Entropy of multiple bonds with restricted valence on the square lattice

Each edge of the infinite square lattice has a bond order from 0 to 3, and the four orders at a vertex must sum to 1, 2 or 3. All such assignments have weight 1. Bound κ = lim Z^(1/N), where Z sums these weights on a rectangle of N vertices, with the outgoing edges free. The entropy per vertex is ln κ.

Bounds are rounded outwards (lower ones down, upper ones up), and the gaps between them come from the printed numbers.

Let λₙ and μₙ be the growth factors of Z per row on an open strip and on a cylinder, with rows of n vertices. Building Z column by column instead uses a matrix S that is symmetric, because the weights are mirror symmetric. Rayleigh's principle for S, with half of a strip as trial vector, gives κ^(n−m) ≥ λₙ/λₘ for even m < n, and tr Sⁿ gives κⁿ ≤ μₙ for even n (Calkin–Wilf).

Each growth factor is the top eigenvalue of a transfer matrix T, in which a row stands for the n edges that lead to the next. Rows equivalent under spatial symmetry form one class. Entry (i, j) sums the weights of all rows of class j that can follow one of class i. Rows that are forbidden, or that nothing can follow, are left out.

With no vertices a row is one free edge, so λ₀ = 4.
Strip of 1, on 0, 1, 2, 3: T = [9 6 3 1; 6 3 1 0; 3 1 0 0; 1 0 0 0] has the characteristic factor x⁴ − 12x³ − 20x² + 3x + 1, so λ₁ ≈ 13.468.
Strip of 2, on 00, 01, 02, 03, 11, 12, 13, 22, 23, 33: T = [23 34 18 6 14 16 6 5 4 1; 17 23 11 3 8 8 2 2 1 0; 9 11 5 2 3 2 1 0 0 0; 3 3 2 1 0 0 0 0 0 0; 14 16 6 0 5 4 0 1 0 0; 8 8 2 0 2 1 0 0 0 0; 3 2 1 0 0 0 0 0 0 0; 5 4 0 0 1 0 0 0 0 0; 2 1 0 0 0 0 0 0 0 0; 1 0 0 0 0 0 0 0 0 0] maps (189, 125, 60, 17, 89, 45, 14, 24, 8, 3) to (11984, 7955, 3781, 1079, 5655, 2855, 877, 1534, 503, 189), so 877/14 ≤ λ₂ ≤ 1534/24. Numerically, λ₂ ≈ 63.472.
Cylinder of 2, joined both ways round, on 00, 01, 02, 03, 11, 12, 13, 22, 23, 33: T = [9 10 4 0 6 6 2 3 2 1; 5 8 3 1 3 4 1 1 1 0; 2 3 3 1 1 1 1 0 0 0; 0 1 1 1 0 0 0 0 0 0; 6 6 2 0 3 2 0 1 0 0; 3 4 1 0 1 1 0 0 0 0; 1 1 1 0 0 0 0 0 0 0; 3 2 0 0 1 0 0 0 0 0; 1 1 0 0 0 0 0 0 0 0; 1 0 0 0 0 0 0 0 0 0] maps (290, 182, 73, 12, 165, 86, 24, 62, 21, 13) to (6517, 4083, 1632, 267, 3707, 1922, 545, 1399, 472, 290), so 267/12 ≤ μ₂ ≤ 545/24. Numerically, μ₂ ≈ 22.448.

Each eigenvalue lies between a Rayleigh quotient and the largest ratio (Tv)ᵢ/vᵢ of a positive vector (Collatz–Wielandt), and what follows uses those enclosures unrounded, or the exact values. The table takes the best m, and gives the least gap so far in ln κ over the entropy, Δ ≈ 1.52 per vertex. The time at n = 5 includes finding μ₅.
n | m | κ ≥ | κ ≤ | gap/Δ | time
1 | 0 | 3.3670 | – | – | <0.01 s
2 | 0 | 3.9834 | 4.7379 | 11% | <0.01 s
3 | 2 | 4.5465 | – | 2.7% | <0.01 s
4 | 2 | 4.5632 | 4.5824 | 0.28% | <0.01 s
5 | 4 | 4.5752 | – | 0.10% | 0.01 s
6 | 4 | 4.57567 | 4.57644 | 0.011% | 0.04 s
7 | 6 | 4.57596 | – | 0.0069% | 0.04 s
8 | 6 | 4.575979 | 4.576027 | 0.00069% | 0.7 s
9 | 8 | 4.575986 | – | 0.00059% | 1 s

Parity matters here: λ₂/λ₁ = 4.713 exceeds κ and μ₃^(1/3) = 4.549 is below κ.

Altogether 4.575986 ≤ κ ≤ 4.576027, so 1.5208221 ≤ ln κ ≤ 1.5208312. With activities exp(∓0.01/2) for state 3, μ₈ gives κ ≤ 4.575633 and κ ≤ 4.576423. By convexity, with κ ≥ 4.575986, its share ρ of the edges obeys 0.0077 ≤ ρ ≤ 0.0096.